Ground state of a quantum graph with one independent loop and eight Dirichlet ends

The wires are AB, BE, EG, EH, GI, FO, GO, HO of length 2; AD, BC, FH, IJ, AO, IO of length 3; DF, DO, JO, JO of length 6. On each, the Hamiltonian is −d²/dx². At an end marked O, ψ = 0. At the vertices A to J, ψ is continuous and its outgoing slopes add up to zero. Bound the lowest level λ₁.

Bounds are rounded outwards (lower ones down, upper ones up), and the tabulated energies are rounded up. Gaps come from the printed bounds.

The total length is 58, and cutting BC would isolate a part from O, so rearrangement onto an interval with one free end gives λ₁ ≥ π²/13456 ≥ 0.000733.

The torsion function w solves −w″ = 1. Its vertex values, named after the vertices, obey Σ(own − neighbour's)/ℓ = Σℓ/2, summed over a vertex's wires, of lengths ℓ:

7A − 3B − 2D = 24
−3A + 8B − 2C − 3E = 21
−2B + 2C = 9
−2A + 4D − F = 45
−B + 3E − G − H = 6
−D + 6F − 2H = 33
−E + 3G − I = 6
−3E − 2F + 8H = 21
−3G + 7I − 2J = 24
−2I + 4J = 45

So (A, B, C, D, E, F, G, H, I, J) = (14826, 17458, 20527, 17520, 13270, 9738, 9059, 9201, 9815, 12580)/682.

wire | ℓ | w, with x from the first end | maximum | ∫w | ∫w²
AB | 2 | 7413/341 + 999x/341 − x²/2 | 25.60 at B | 48.004 | 1154.7
AD | 3 | 7413/341 + 1921x/682 − x²/2 | 25.71 at x = 1921/682 | 73.392 | 1799.7
BC | 3 | 8729/341 + 3x − x²/2 | 30.10 at C | 85.795 | 2459.0
BE | 2 | 8729/341 − 706x/341 − x²/2 | 25.60 at B | 45.722 | 1051.6
DF | 6 | 8760/341 + 749x/682 − x²/2 | 26.29 at x = 749/682 | 4275/31 | 3245.5
EG | 2 | 6635/341 − 2847x/1364 − x²/2 | 19.46 at E | 33.407 | 564.4
EH | 2 | 6635/341 − 2705x/1364 − x²/2 | 19.46 at E | 33.615 | 571.0
FH | 3 | 4869/341 + 422x/341 − x²/2 | 15.04 at x = 422/341 | 43.905 | 643.0
GI | 2 | 9059/682 + 530x/341 − x²/2 | 14.49 at x = 530/341 | 28.341 | 401.9
IJ | 3 | 9815/682 + 2917x/1023 − x²/2 | 18.46 at x = 2917/1023 | 51.506 | 888.7
AO | 3 | 7413/341 − 3919x/682 − x²/2 | 21.74 at A | 34.859 | 523.5
DO | 6 | 8760/341 − 437x/341 − x²/2 | 25.69 at D | 95.067 | 1847.1
FO | 2 | 4869/341 − 4187x/682 − x²/2 | 14.28 at F | 14.945 | 145.7
GO | 2 | 9059/682 − 7695x/1364 − x²/2 | 13.28 at G | 13.950 | 126.7
HO | 2 | 9201/682 − 7837x/1364 − x²/2 | 13.49 at H | 14.158 | 130.6
IO | 3 | 9815/682 − 3373x/1023 − x²/2 | 14.39 at I | 23.837 | 241.5
JO | 6 | 6290/341 − 76x/1023 − x²/2 | 18.45 at J | 73.337 | 1077.3
JO | 6 | 6290/341 − 76x/1023 − x²/2 | 18.45 at J | 73.337 | 1077.3

For a positive function, the least value of −w″/w is a lower bound (Barta), so λ₁ ≥ 1/max w ≥ 0.03322. As a trial state, w gives λ₁ ≤ ∫w/∫w² ≈ 925.08/17949, at most 0.05154.

Grounding one more vertex (ψ = 0 there) gives a lowest level of at most λ₂. The new torsion function peaks at 17.77 for A, 20.09 for B, 23.36 for C, 23.04 for D, 22.17 for E, 27.44 for F, 25.38 for G, 25.08 for H, 28.03 for I and 29.18 for J. With A grounded it has B = 10745/946, C = 7501/473, D = 6651/473, E = 6015/473, F = 5319/473, G = 10015/946, H = 4827/473, I = 12339/946, J = 8406/473 and peaks on JO of length 6, so Barta gives λ₂ ≥ 0.0562.

The energy of w is 925.08/17949 ≈ 0.05154, and its variance is 58/17949 − 0.05154² ≈ 0.000575. Temple's bound is 0.05154 − 0.000575/(0.0562 − 0.05154), which leaves nothing. Each further step solves −v″ = w and replaces w by v. The table gives its energy and variance, and Temple's bound both with λ₂ ≥ 0.0562 and with λ₂ ≥ 0.0766, which an exact count of levels proves.

step | upper | variance | lower, with 0.0562 | with 0.0766 | smaller gap/upper | time so far
1 | 0.05154 | 0.000575 | no bound | 0.02859 | 45% | <1 ms
2 | 0.048931 | 4.01×10⁻⁵ | 0.04341 | 0.04748 | 3.0% | 4 ms
3 | 0.04818 | 1.375×10⁻⁵ | 0.04646 | 0.04769 | 1.0% | 6 ms
4 | 0.04789 | 5.2×10⁻⁶ | 0.04726 | 0.04770 | 0.40% | 9 ms

With the bound on λ₂ at 1.60 times the last energy, this converges slowly. On a wire of length ℓ, a solution of energy k² is fixed by its end values, which allows an exact count. The number of levels below k² is Σ⌊kℓ/π⌋ plus the number of negative Gaussian pivots of the vertex matrix with diagonal Σ cot kℓ and off-diagonals −1/sin kℓ.

Here every kℓ is below π, so only the pivots count.

k | pivots, A to J | count
0.2184 | 4.74, 4.41, 0.690, 0.981, 3.34, 2.39, 4.59, 0.665, 1.49, 0.032 | 0
0.2185 | 4.74, 4.40, 0.690, 0.978, 3.33, 2.38, 4.59, 0.645, 1.41, −0.072 | 1

The count alone gives 0.047698 ≤ λ₁ ≤ 0.047743. The iteration's best lower bound is sharper, so in all 0.04770 ≤ λ₁ ≤ 0.047743.